Quantum Max Cut on a polyhedron of 10 triangles and 3 quadrilaterals

On 10 qubits, hᵢⱼ = (1 − SWAPᵢⱼ)/2 projects on a singlet. Bound the top eigenvalue λ of Σ hᵢⱼ over the 21 edges 1–2, 1–4, 1–5, 2–3, 2–4, 2–5, 2–6, 3–4, 3–7, 3–8, 4–5, 4–10, 5–6, 5–10, 6–7, 6–9, 7–8, 7–9, 8–9, 8–10, 9–10.

Bounds are rounded outwards (lower ones down, upper ones up). Percentages come from the printed bounds, and the share of λ that the matching achieves is rounded down.

Any state's score bounds λ from below. A maximum cut, {1,3,6,9,10} | {2,4,5,7,8}, misses 2–4, 2–5, 4–5, 6–9, 7–8, 9–10, and scores 15/2 as a product state. Singlets on the matching 1–5, 2–6, 3–8, 4–10, 7–9 leave 1/4 on the other edges, and score 5 + 16/4 = 9.

From above, a star of d edges has Σh ≤ (d+1)/2, so the positive parts of 2⟨h⟩ − 1 form a fractional matching. Its dual, yᵢ + yⱼ ≥ 1 with y = 1/2 on every vertex, gives λ ≤ (21 + 5)/2 = 13.

Squares of Hermitian operators are nonnegative, and expand by h² = h and {hᵢⱼ, hᵢₖ} = (hᵢⱼ + hᵢₖ − hⱼₖ)/2. Images are under the 6 symmetries generated by (3 6)(4 5)(8 9) and (2 4)(6 10)(7 8).
  (2 − (h₁,₂ + h₁,₄ + h₁,₅))² = 4 − 2(h₁,₂ + h₁,₄ + h₁,₅) − 0.5(h₂,₄ + h₂,₅ + h₄,₅), weight 96
  (6 − 3(h₂,₃ + h₃,₄) − 2(h₃,₇ + h₃,₈))² = 36 − 16.5(h₂,₃ + h₃,₄) − 12(h₃,₇ + h₃,₈) − 4.5h₂,₄ − 3(h₂,₇ + h₂,₈ + h₄,₇ + h₄,₈) − 2h₇,₈, weight 4, 3 images
  (3 − 2(h₂,₃ + h₂,₄ + h₃,₄))² = 9 − 6(h₂,₃ + h₂,₄ + h₃,₄), weight 21, 3 images
  (3 − 2(h₃,₇ + h₃,₈ + h₇,₈))² = 9 − 6(h₃,₇ + h₃,₈ + h₇,₈), weight 24, 3 images
  (3 − 2(h₇,₈ + h₇,₉ + h₈,₉))² = 9 − 6(h₇,₈ + h₇,₉ + h₈,₉), weight 7
The weighted sum is ≥ 0, with constant 96×4 + 3×4×36 + 3×21×9 + 3×24×9 + 7×9 = 2094. Dropping non-edges, each coefficient of −h should reach 192:
  1–2, 1–4, 1–5: 96×2 = 192
  2–3, 2–6, 3–4, 4–10, 5–6, 5–10: 4×16.5 + 21×6 = 192
  2–4, 2–5, 4–5: 96×0.5 + 4×4.5 + 21×6 = 192
  3–7, 3–8, 6–7, 6–9, 8–10, 9–10: 4×12 + 24×6 = 192
  7–8, 7–9, 8–9: 4×2 + 24×6 + 7×6 = 194
So λ ≤ 2094/192 < 10.9063.

Diagonalization certifies 10.06713 ≤ λ ≤ 10.06714. Measured from the lower end, the stars are 29% off and these squares 8.3%. At level k of a hierarchy, a semidefinite program finds the best sum of squares of degree-k polynomials in Paulis or swaps:
  Pauli level 1 (12 moments): λ ≤ 13.0513, 30% off
  swap level 1 (132 moments): λ ≤ 10.4087, 3.4% off
  Pauli level 2 (132 moments, 0.1 s): λ ≤ 10.2551, 1.9% off
  swap level 1 plus products of two edges (672 moments, 1 s): λ ≤ 10.06714, <0.001% off

Uncertified ⟨h⟩ at swap level 1 (in brackets, one of several top eigenstates, symmetrized), for one edge of each symmetry class: 0.60 (0.61) on 1–2, 0.59 (0.61) on 2–3, 0.21 (0.13) on 2–4, 0.50 (0.44) on 3–7, 0.48 (0.50) on 7–8.

Total spin 5 scores 0. For each lower total spin S, the top eigenvalue, and its bound from swap level 1 with ⟨hS²⟩ = S(S+1)⟨h⟩ imposed:
  S = 4, irrep [9,1], dimension 10 − 1 = 9: x/2 ≈ 3.266, where x³ − 15x² + 72x − 109 = 0; bound 3.525
  S = 3, irrep [8,2], dimension 45 − 10 = 35: 6.258; bound 6.406
  S = 2, irrep [7,3], dimension 120 − 45 = 75: 8.233; bound 8.476
  S = 1, irrep [6,4], dimension 210 − 120 = 90: 9.514; bound 9.821
  S = 0, irrep [5,5], dimension 252 − 210 = 42: 10.067; bound 10.388
Only S = 0 has a bound reaching λ.

By the printed squares alone, the matching achieves 9/10.9063 ≥ 82.5% of λ.